Saturation field of competing exchange on the bilayer ruby lattice, J = (1, −1, 0.8)

Spins 1/2 sit on the infinite bilayer ruby lattice. Its 2D cell has twelve sites (A1 to A12), and A4(0,1) is A4 shifted by (0,1) cells. Each cell's 30 bonds form three symmetry classes:
class 1, J₁ = 1: A1–A3, A1–A9, A2–A4, A2–A5, A3–A9, A4–A5, A6–A8, A6–A12, A7–A10, A7–A11, A8–A12, A10–A11 (in a layer, making triangles)
class 2, J₂ = −1: A1–A2, A1–A4(0,1), A2–A9(−1,0), A3–A4(1,0), A3–A5, A5–A9(0,−1), A6–A10(1,0), A6–A11, A7–A8, A7–A12(−1,0), A8–A10(0,1), A11–A12(0,−1) (in a layer, making hexagons)
class 3, J₃ = 0.8: A1–A8, A2–A7, A3–A6, A4–A10, A5–A11, A9–A12 (rungs, making dimers)
H = Σ J Sᵢ·Sⱼ − h Σ Sᶻᵢ counts each bond once, with ħ = 1. Bound h*, the least h at which the fully polarized state is a ground state.

Bounds are rounded outwards (lower ones down, upper ones up), and a tiny safety margin can shift even round values. Gaps come from the printed bounds.

Let p₁, p₂, p₃ average the singlet projector Π = 1/4 − S·S by class, and n average ν = 1/2 − Sᶻ. A cell's energy exceeds the polarized state's by −12p₁ + 12p₂ − 4.8 p₃ + 12hn. Since 0 ≤ Πᵢⱼ ≤ νᵢ + νⱼ, and the antiferromagnetic couplings sum to 2.8 at A1, h* ≤ 2.8.

Give a magnon, or one flipped spin, the amplitudes u = −2, −3, 3, 2, 2, −3, 3, 2, −2, −2, −2, 2 on A1, A2, A3, A4, A5, A6, A7, A8, A9, A10, A11, A12, changing sign with each step along the second axis. A bond's Π is then (Δu)²/2, and by class Σ(Δu)² is 8 × 5² = 200, 8 × 1² = 8 and 4 × 4² + 2 × 6² = 136. So h* ≥ (200 − 8 + 0.8 × 136)/(2 × 68) = 188/85 > 2.211.

This optimized state lies below the polarized one for h under its entry, by interval arithmetic.
state | h* ≥
one magnon, with Bloch phases (120°, −120°) per cell | 2.299
A search for compact bound states of two, three or four magnons found none that beats one magnon.

Spread the coefficients of −12p₁ + 12p₂ − 4.8 p₃ + 12hn over a cluster to make an operator W, perhaps with added terms whose weights cancel over equivalent places. If W ≥ 0, then summing its symmetry copies shows that no state lies below the polarized one, so h* ≤ h. Here is one of 12 clusters tried with tuned weights, the best trade-off of bound and simplicity in its size range:
I, A1 with four of its five neighbours and two further sites: A1, A3, A9, A2, A4(0,1), A6, A12
The table has the best h at which a search by Newton's method certified each, to 0.001, with the number of free weights in brackets.
cluster | sites | equal weights | tuned weights | added pair terms | added three-site terms | gap relative to 2.299 | seconds
I | 7 | 3.714 | 2.301 (5) | 2.301 (11) | 2.301 (24) | 0.087% | 1

At h = 2.31, number the sites of I from 1 to 7 and share out these weights evenly:
Π, class 1, total −12: −8 over 1–2, 1–3; −4 over 2–3; 0 over 6–7
Π, class 2, total 12: 12 over 1–4, 1–5
Π, class 3, total −4.8: −4.8 over 2–6, 3–7
ν, total 27.72: 6 over 1; 16.92 over 2, 3; 0 over 4, 5; 4.8 over 6, 7
With 1 to 6 flipped spins, W's lowest levels are 0.0074, 0.31, 0.89, 1.9, 3.2, 12, and no other sector of flipped spins goes below the least of them. Interval Cholesky factorization proves W ≥ 0.0074 outside the polarized state, where it vanishes, so h* ≤ 2.31. The table's 2.301 comes from a separate certificate at that h, with the weights tuned to seven decimals.

The best upper bound is the table's entry for I with tuned weights, whose certificate isn't printed. So 2.299 ≤ h* ≤ 2.301. The two sides are only 0.002 apart.